A nuclear rotor with two frozen quasiparticles at spin 31: bounds from sums of squares

A rigid core with rotational constants a_k = 4, 3, 12 carries a fixed angular momentum j = (9/2, 0, 13/2). Its energy is Σ a_k (S_k − j_k)², less the constant 588. On the 63 states of S = 31, with [S_x, S_y] = iS_z,
H = 4 S_x² + 3 S_y² + 12 S_z² − 36 S_x − 156 S_z.
Bound the lowest eigenvalue E.

Bounds are rounded outwards (lower ones down, upper ones up). Gaps and percentages come from the printed numbers, unless stated otherwise.

A coherent state along the unit vector n has ⟨S_x²⟩ = 945.5 n_x² + 15.5, so ⟨H⟩ = 3782 n_x² + 2836.5 n_y² + 11346 n_z² − 1116 n_x − 4836 n_z + 294.5. At n = (0.59, √0.5735, 0.28), E ≤ 2114.8. At the unrounded minimum the curvatures of ⟨H⟩/S are 37.74 and 506.7, so harmonic fluctuations would lower its 2114.61 by (√506.7 − √37.74)²/4, to 2047.64 (uncertified). With m the projection on the unrounded best n, the states m = 30 and 29 lie 272 and 538 above m = 31, and |⟨31|H|29⟩| ≈ 167. Mixing m ≥ 29 gives E ≤ 2066.72, m ≥ 27 gives E ≤ 2053.13, m ≥ 23 gives E ≤ 2045.88 and m ≥ 15 gives E ≤ 2043.46.

Berezin–Lieb. H is an integral over coherent-state projectors, which resolve the identity, of a function found by S_x → 32 n_x and S_x² → 32·32.5 n_x² − 16. So E is at least that function's minimum on the sphere. The function is 4160 n_x² + 3120 n_y² + 12480 n_z² − 1152 n_x − 4992 n_z − 304. Adding −3120 (n² − 1) and completing squares, E ≥ −304 + 3120 − 576²/1040 − 2496²/9360 ≥ 1831.3.

Real squares. Adding −3 times the Casimir S_x² + S_y² + S_z² = 992 gives H − 2976 = S_x² + 9 S_z² − 36 S_x − 156 S_z. Completing each square, E ≥ 2976 − 18² − 78²/9 ≥ 1976.0. Equality would need the sharp values S_x = 18 and S_z ≈ 8.67, against ΔS_y ΔS_z ≥ |⟨S_x⟩|/2 = 9. Complex squares A†A, with A linear in the spin, could also use the commutators, but here the best of them give only 1977.25.

Diagonalization gives E ≤ 2041.148, which is about 73.5 below the best coherent state's 2114.61. Gaps are shares of that 73.5. The harmonic estimate is too high by 8.8%. The best sums of squares of polynomials of degree d in the spin give these bounds, beside the (uncertified) moments of their dual solutions. Each row has its own certificate, which isn't printed.
d | operators | E ≥ | gap | ⟨S_x²⟩ | ⟨S_y²⟩ | ⟨S_z²⟩ | ⟨S_x⟩ | ⟨S_z⟩ | time
1 | 4 | 1977.250 | 87% | 320.27 | 596.52 | 75.20 | 17.90 | 8.66 | 20 ms
2 | 9 | 2036.279 | 6.6% | 426.42 | 486.67 | 78.90 | 19.80 | 8.74 | 70 ms
3 | 16 | 2040.275 | 1.2% | 431.00 | 481.73 | 79.26 | 19.89 | 8.75 | 0.2 s
4 | 25 | 2041.067 | 0.11% | 432.74 | 479.94 | 79.32 | 19.92 | 8.75 | 0.5 s
exact | – | 2041.147 | – | 433.66 | 479.02 | 79.31 | 19.94 | 8.75 | –

For other spins, with the linear terms multiplied by S/31, the energy, that scale and each method's gap are below. The row S = 31 uses the figures above, and the others unrounded ones.
S | E ≤ | scale | Berezin–Lieb | real squares | d = 1 | d = 2
15/2 | 143.4 | 22.7 | 220% | 47% | 43% | 0.48%
31/2 | 543.7 | 42.8 | 237% | 62% | 59% | 2.0%
31 | 2041.2 | 73.5 | 286% | 89% | 87% | 6.6%
62 | 7856.7 | 139 | 304% | 99.9% | 99% | 5.2%